How low can the lattice energy of rigid-ion CsBeN be, over all crystal structures?

Ions are modelled as classical hard spheres with central point charges: Cs⁺ of radius 1.7 Å, Be²⁺ of radius 0.35 Å and N³⁻ of radius 1.45 Å. Two ions that don't overlap have the energy Z_i Z_j/r, with r in Å, so the unit is e²/(4πε₀ Å), about 14.4 eV. The radii only define a model, which needn't reproduce a real compound. Bound E₀, the infimum of the Ewald energy per formula unit over all periodic arrangements with the composition CsBeN, at any density and with any cell.

Bounds are rounded outwards (lower ones down, upper ones up), and the separate crystals' energies up. Gaps come from the printed bounds, as does the final percentage saved, which is rounded up.

Onsager spreads each charge over its ion's surface. By Newton's theorem no pair energy changes, and the total with the self-energies Z²/(2R) is a nonnegative field energy. So E₀ ≥ −(1/1.7 + 4/0.35 + 9/1.45)/2 ≈ −(0.5882 + 11.4286 + 6.2069)/2 ≥ −9.12. Shells of like sign may overlap, since that only lowers their repulsion. So the cations' shells can grow by δ if the anions' shrink by δ. The best δ solves 1/(1.7 + δ)² + 4/(0.35 + δ)² = 9/(1.45 − δ)², and δ = 0.38 gives E₀ ≥ −(1/2.08 + 4/0.73 + 9/1.07)/2 ≈ −(0.4808 + 5.4795 + 8.4112)/2 ≥ −7.19.

The contact distances are Cs–Cs 3.4, Cs–Be 2.05, Cs–N 3.15, Be–Be 0.7, Be–N 1.8, N–N 2.9, and the radius ratios are 1.17 and 0.24. Each structure type (or its antitype) below has its free parameters tuned within a range and is shrunk until ions touch. Only the nearest shells are listed.
type | N around Cs | N around Be | touching, to 0.5% | volume (Å³) | E, at most
PbFCl (c/a = 2.38) | 4 at 3.15, 1 at 3.65 | 4 at 1.88, 8 at 3.89 | Cs–Cs, Cs–N, N–N | 46.9 | −5.418
half-Heusler | 4 at 3.15, 12 at 6.03 | 4 at 3.15, 12 at 6.03 | Cs–N | 96.2 | −3.719
The first is P4/nmm (origin choice 1) with a = 3.402 and c/a = 2.382, N at (0, 1/2, 0.1), Be at (0, 0, 0), Cs at (0, 1/2, 0.649). Separate crystals, (1/3) Cs₃N (Y(OH)₃ type, −2.9994 each) + (1/3) Be₃N₂ (La₂O₃ type, −13.4739 each), give −5.491, which is lower.
The PbFCl type lies 1.772 above the better smearing bound. Overlapping shells account (from unrounded values) for 2.2% (Cs–Cs), and field energy for the rest.

More generally, replace each pair energy by a smooth h_ij(r) that is no larger beyond contact. If the matrix of Fourier transforms ĥ_ij(k) is positive semidefinite, the sum of h over all pairs and self-pairs is a sum of squares over k, so E₀ ≥ −[h_CsCs(0) + h_BeBe(0) + h_NN(0)]/2. A semidefinite program takes h_ij as a Gaussian-smoothed pair energy plus a polynomial in r² times a Gaussian, and interval arithmetic verifies it. Its dual is the relaxed optimum, a set of neighbour shells (uncertified, and counted only above 0.02 neighbours) that no crystal need have. Gaps are relative to the best lattice energy found.
method | N touching Cs | N touching Be | h_CsCs(0), h_BeBe(0), h_NN(0) | lower bound | gap | seconds (per Gaussian width)
ionic radii | – | – | 0.588, 11.429, 6.207 | −9.12 | 66% | –
shifted radii | – | – | 0.481, 5.479, 8.411 | −7.19 | 31% | –
degree 3 | 1.97 | 6.61 | 0.438, 4.419, 8.073 | −6.465 | 18% | 0.7
degree 7 | 1.88 | 6.13 | 0.431, 4.144, 8.084 | −6.330 | 15% | 2.0
degree 15 | 1.77 | 6.11 | 0.424, 4.129, 8.087 | −6.320 | 15% | 4.6
degree 23 | 1.78 | 6.11 | 0.424, 4.130, 8.085 | −6.320 | 15% | 9.8
So −6.320 ≤ E₀ ≤ −5.491.

nearest shells | relaxed optimum | PbFCl type
Cs around Cs | 13 at 6.18, 3628 at 9.63 | 8 at 3.40–3.41, 4 at 4.81
Be around Cs | 2.44 at 3.52, 0.9 at 4.70 | 4 at 3.31, 8 at 4.75
N around Cs | 1.78 at 3.15, 1.9 at 4.80 | 4 at 3.15, 1 at 3.65
Be around Be | 9.26 at 2.11, 10.1 at 3.04 | 4 at 2.41, 4 at 3.40
N around Be | 6.11 at 1.80, 11.2 at 3.20 | 4 at 1.88, 8 at 3.89
N around N | 13.2 at 2.90, 24.7 at 4.76 | 4 at 2.90, 4 at 3.40
Without the hard cores between like charges, the bound falls to −6.444, and the optimum has N–N pairs at 2.71.

So forming CsBeN from the separate crystals above can save at most 16% of their lattice energy.